H₅⁴⁺ as an irregular planar cluster: a lower bound from the local energy, built term by term

An electron moves around these fixed nuclei, with positions (x, y, z) in bohr:
  1: charge 1 at (0.7, 0.5, 0)
  2: charge 1 at (−0.2, −0.2, 0)
  3: charge 1 at (−1.3, −0.5, 0)
  4: charge 1 at (−0.3, 0.8, 0)
  5: charge 1 at (1.1, −0.7, 0)
E is the ground-state energy. In atomic units, without the constant repulsion between the nuclei, H = −∇²/2 + V, where V is the sum over the nuclei of −(charge)/(distance from the nucleus). Write Δ for ∇².
A variational calculation with many Gaussians gives E ≈ −3.8189 (computed). The task is to prove a lower bound without a basis set.

Terms that are alike share a coefficient, and are written as sums:
  Σ is over all the nuclei
  Σ_A is over nucleus 1
  Σ_B is over nucleus 2
  Σ_C is over nucleus 3
  Σ_D is over nucleus 4
  Σ_F is over nucleus 5
  Σ_K is over the pair (2, 4), 1.0 apart
  Σ_L is over the pair (1, 4), 1.0 apart
  Σ_M is over the pair (1, 2), 1.1 apart
  Σ_O is over the pair (1, 5), 1.3 apart
  Σ_P is over the pair (2, 5), 1.4 apart
  Σ_T is over the triple (1, 2, 4)
Inside a sum, a, b and d are the electron's distances from the first, second and third nucleus. So |∇a| = 1 and Δa = 2/a, and c = ∇a·∇b is the cosine of the angle between the directions to the two nuclei. Also r² = x² + y² + z².

The local energy of φ = exp(−S) is
  W = Hφ/φ = V + ΔS/2 − |∇S|²/2.
For any state ψ, integration by parts gives ⟨ψ|H − W|ψ⟩ = ∫|∇ψ − ψ∇φ/φ|²/2 ≥ 0, so E ≥ inf W (Barta's inequality). Here S must be finite inside the region. It may have cusps, but no kink across a surface, which would add a delta function to W. W is concave in the coefficients of S, so optimizing them is a convex problem with one constraint for each configuration, and only a few constraints are active. Adding a multiple of f to S changes W at the rate Δf/2 − ∇S·∇f. It can raise the best bound by at most its coefficient times the sum of these rates, weighted by the active constraints' Lagrange multipliers. Limits are for ε → 0⁺. Where W diverges, the constraint is that its leading coefficient is not negative, and the rates are those of that coefficient. The rates use the printed coefficients. Multipliers and optimized values are only computed. The multipliers add up to 1, apart from those where W diverges, and negligible ones are left out. “Proved” means that W ≥ the bound was verified for all configurations by interval arithmetic on boxes, with 1/r as a coordinate far away, and with each pole bounded through its coefficient. Proved bounds are rounded down, and the gaps and their percentages come from the bounds and E as printed.

Start with S = α Σ_A(a) + β Σ_B(a) + γ Σ_C(a) + δ Σ_D(a) + η Σ_F(a), a product of orbitals on all the nuclei. W's poles at the nuclei must not be negative, so α ≥ 1, β ≥ 1, γ ≥ 1, δ ≥ 1 and η ≥ 1. But far away all the ∇a are parallel, so |∇S|² tends to at least 25, and the best bound is only −25/2. S needs each cusp only near its own nucleus.

Each new term comes from a scan of simple ones, with additive constants sized from the variational calculation. Every candidate in turn is added, with all the coefficients roughly optimized, and one is picked by how close its bound comes to the computed E, with a penalty for a long formula. The other candidates shown are sampled afterwards, favouring those that gain, but leaving out any that beat it or nearly tie. Pairs of the candidates shown are tried too, though some may be skipped. A pair is kept only if it looks clearly better than those tried that include the term picked and have no tiny coefficient. The search also tries dropping a term that it added earlier. These tries are reported only when they are adopted.

Round 1. About 390 candidates are tried for a term ζf, including these:
  f = Σ_T(1/(a + b + d)).
  f = Σ_T(ln(a + b + d)).
  f = Σ_P(a/(1 + b)), Δf = Σ_P(2/(a(1 + b)) − 2a/(b(1 + b)²) − 2c/(1 + b)² + 2a/(1 + b)³).
  f = Σ_O(ab/(a + b)), Δf = Σ_O(2a/(b(a + b)) + 2b/(a(a + b)) + 2c/(a + b) − 2a(2 + c)/(a + b)² − 2b(2 + c)/(a + b)² + 4ab(1 + c)/(a + b)³).
  f = ln(Σ(exp(−1.2a))), for which, with m for the sum, ∇m = Σ((−1.2 exp(−1.2a))∇a), Δm = Σ((1.44 − 2.4/a) exp(−1.2a)) and Δf = Δm/m − |∇m|²/m².
  f = √(2 + r²), Δf = 3/√(2 + r²) − r²/((2 + r²)√(2 + r²)).
With all the coefficients optimized again:
  f | best ζ | bound
  Σ_T(1/(a + b + d)) | −1.3 | −9.08
  Σ_T(ln(a + b + d)) | 0.84 | −9.11
  Σ_P(a/(1 + b)) | −1.9 | −9.02
  Σ_O(ab/(a + b)) | 1.3 | −8.74
  ln(Σ(exp(−1.2a))) | −1.4 | −3.99
  √(2 + r²) | −3.8 | −4.54
Keep ln(Σ(exp(−1.2a))), so that S = α Σ_A(a) + β Σ_B(a) + γ Σ_C(a) + δ Σ_D(a) + η Σ_F(a) + ζ ln(Σ(exp(−1.2a))).
With ζ = −1.37, η = 0.04, δ = 0.12, γ = 0.06, β = 0.27 and α = 0.15, E ≥ −3.997 is proved, which leaves a gap of 0.18 to the computed E.
At the optimum, the active constraints are:
  (1) (−0.15, −0.21, 0.53), 0.53 from nucleus 2: multiplier 0.77
  (2) (0.95, 0.6, 0), 0.27 from nucleus 1: multiplier 0.13
  (3) (−0.38, 1, 0), 0.22 from nucleus 4: multiplier 0.1

Round 2. About 310 candidates are tried for a term κf, including these:
  f = ln(Σ(a)), for which, with m for the sum, ∇m = Σ((1)∇a), Δm = Σ(2/a) and Δf = Δm/m − |∇m|²/m².
  f = Σ_O(a/(3 + b)), Δf = Σ_O(2/(a(3 + b)) − 2a/(b(3 + b)²) − 2c/(3 + b)² + 2a/(3 + b)³).
  f = Σ_C(ln(3 + a)), Δf = Σ_C(2/(a(3 + a)) − 1/(3 + a)²).
  f = Σ_K(a/(3 + b)), Δf = Σ_K(2/(a(3 + b)) − 2a/(b(3 + b)²) − 2c/(3 + b)² + 2a/(3 + b)³).
With all the coefficients optimized again:
  f | rates at (1), (2), (3) | weighted sum | best κ | bound
  ln(Σ(a)) | −0.018, −0.48, −0.42 | −0.12 | −0.64 | −3.922
  Σ_O(a/(3 + b)) | −0.065, 0.39, −0.092 | −0.0086 | −0.74 | −3.987
  Σ_C(ln(3 + a)) | 0.056, −0.31, −0.15 | −0.012 | −1.4 | −3.980
  Σ_K(a/(3 + b)) | 0.084, −0.26, −0.73 | −0.042 | −0.61 | −3.970
Keep ln(Σ(a)), so that S = α Σ_A(a) + β Σ_B(a) + γ Σ_C(a) + δ Σ_D(a) + η Σ_F(a) + ζ ln(Σ(exp(−1.2a))) + κ ln(Σ(a)).
With κ = −0.6, ζ = −1.36, η = 0.1, δ = 0.216, γ = 0.07, β = 0.487 and α = 0.25, E ≥ −3.925 is proved, which leaves a gap of 0.11.

Round 3. About 300 candidates are tried for a term νf, including these:
  f = Σ_O((a − b)³), Δf = Σ_O(−6a²/b + 30a + 6b²/a − 30b − 12ac + 12bc).
  f = Σ_B(1/(0.5 + a²)), Δf = Σ_B(8a²/(0.5 + a²)³ − 6/(0.5 + a²)²).
  f = Σ_D(1/(0.5 + a²)), Δf = Σ_D(8a²/(0.5 + a²)³ − 6/(0.5 + a²)²).
  f = Σ_M((a − b)⁴), Δf = Σ_M(8(a − b)³/a − 8(a − b)³/b + 24(1 − c)(a − b)²).
  f = Σ_B(1/(2 + a²)), Δf = Σ_B(8a²/(2 + a²)³ − 6/(2 + a²)²).
  f = Σ_B(√(0.5 + a²)), Δf = Σ_B(3/√(0.5 + a²) − a²/((0.5 + a²)√(0.5 + a²))).
With all the coefficients optimized again:
  f | best ν | bound
  Σ_O((a − b)³) | no gain (meaning under about 1% of what is left to gain)
  Σ_B(1/(0.5 + a²)) | no gain
  Σ_D(1/(0.5 + a²)) | −0.0063 | −3.921
  Σ_M((a − b)⁴) | −0.0036 | −3.917
  Σ_B(1/(2 + a²)) | −0.53 | −3.898
  Σ_B(√(0.5 + a²)) | 0.30 | −3.901
Keep Σ_B(1/(2 + a²)), so that S = α Σ_A(a) + β Σ_B(a) + γ Σ_C(a) + δ Σ_D(a) + η Σ_F(a) + ζ ln(Σ(exp(−1.2a))) + κ ln(Σ(a)) + ν Σ_B(1/(2 + a²)).
With ν = −0.5, κ = −0.6, ζ = −1.36, η = 0.1, δ = 0.23, γ = 0.09, β = 0.335 and α = 0.265, E ≥ −3.901 is proved, which leaves a gap of 0.082.
At the optimum, the active constraints are:
  (1) (0.45, −0.01, 0), 0.57 from nucleus 1: multiplier 0.38
  (2) (−0.61, 1.07, 0), 0.41 from nucleus 4: multiplier 0.37
  (3) (−0.2, −0.5, 0.8), 0.85 from nucleus 2: multiplier 0.17
  (4) (−0.3, −0.4, 0), 0.22 from nucleus 2: multiplier 0.07
  (5) (1.03, 0.54, 0), 0.33 from nucleus 1: multiplier 0.01

Round 4. About 300 candidates are tried for a term τf, including these:
  f = Σ_L((a − b)³), Δf = Σ_L(−6a²/b + 30a + 6b²/a − 30b − 12ac + 12bc).
  f = z²/(0.2 + r²), Δf = 2/(0.2 + r²) − 14z²/(0.2 + r²)² + 8r²z²/(0.2 + r²)³.
  f = (x³ − 3xy²)/(2 + r²)², Δf = −36x³/(2 + r²)³ + 108xy²/(2 + r²)³ + 24r²x³/(2 + r²)⁴ − 72r²xy²/(2 + r²)⁴.
  f = Σ_C(1/(2 + a²)), Δf = Σ_C(8a²/(2 + a²)³ − 6/(2 + a²)²).
  f = Σ_P(ln(a + b)), Δf = Σ_P(2/(a(a + b)) + 2/(b(a + b)) − 2(1 + c)/(a + b)²).
With all the coefficients optimized again:
  f | rates at (1), (2), (3), (4), (5) | weighted sum | best τ | bound
  Σ_L((a − b)³) | −0.82, −4.4, 0.049, 0.28, 6.1 | −1.9 | −0.0031 | −3.893
  z²/(0.2 + r²) | 2.5, 0.58, −1.5, 2.2, 0.64 | 1.1 | 0.0098 | −3.890
  (x³ − 3xy²)/(2 + r²)² | −0.21, −0.88, −0.12, −0.37, −0.22 | −0.45 | −0.050 | −3.884
  Σ_C(1/(2 + a²)) | 0.041, 0.11, 0.075, −0.35, 0.14 | 0.046 | 0.24 | −3.890
  Σ_P(ln(a + b)) | 1.5, −0.91, −0.62, 1.6, −0.58 | 0.23 | 0.019 | −3.895
Keep (x³ − 3xy²)/(2 + r²)², so that S = α Σ_A(a) + β Σ_B(a) + γ Σ_C(a) + δ Σ_D(a) + η Σ_F(a) + ζ ln(Σ(exp(−1.2a))) + κ ln(Σ(a)) + ν Σ_B(1/(2 + a²)) + τ(x³ − 3xy²)/(2 + r²)².
With τ = −0.05, ν = −0.6, κ = −0.7, ζ = −1.325, η = 0.11, δ = 0.247, γ = 0.087, β = 0.364 and α = 0.29, E ≥ −3.887 is proved, which leaves a gap of 0.068.

So far, S = 0.29 Σ_A(a) + 0.364 Σ_B(a) + 0.087 Σ_C(a) + 0.247 Σ_D(a) + 0.11 Σ_F(a) − 1.325 ln(Σ(exp(−1.2a))) − 0.7 ln(Σ(a)) − 0.6 Σ_B(1/(2 + a²)) − 0.05(x³ − 3xy²)/(2 + r²)²
gives E ≥ −3.887. The gap is 1.8% of the binding energy, −E.

The search went further. Those steps are left out, as each gained little or was not proved, but they did lead to a better bound. The best one proved is E ≥ −3.879, which leaves a gap of 0.060, and comes from
  S = 0.287 Σ_A(a) + 0.362 Σ_B(a) + 0.096 Σ_C(a) + 0.271 Σ_D(a) + 0.13 Σ_F(a) − 1.29 ln(Σ(exp(−1.2a))) − 0.7 ln(Σ(a)) − 0.6 Σ_B(1/(2 + a²)) − 0.06(x³ − 3xy²)/(2 + r²)² − 0.004 Σ_M((a − b)⁴).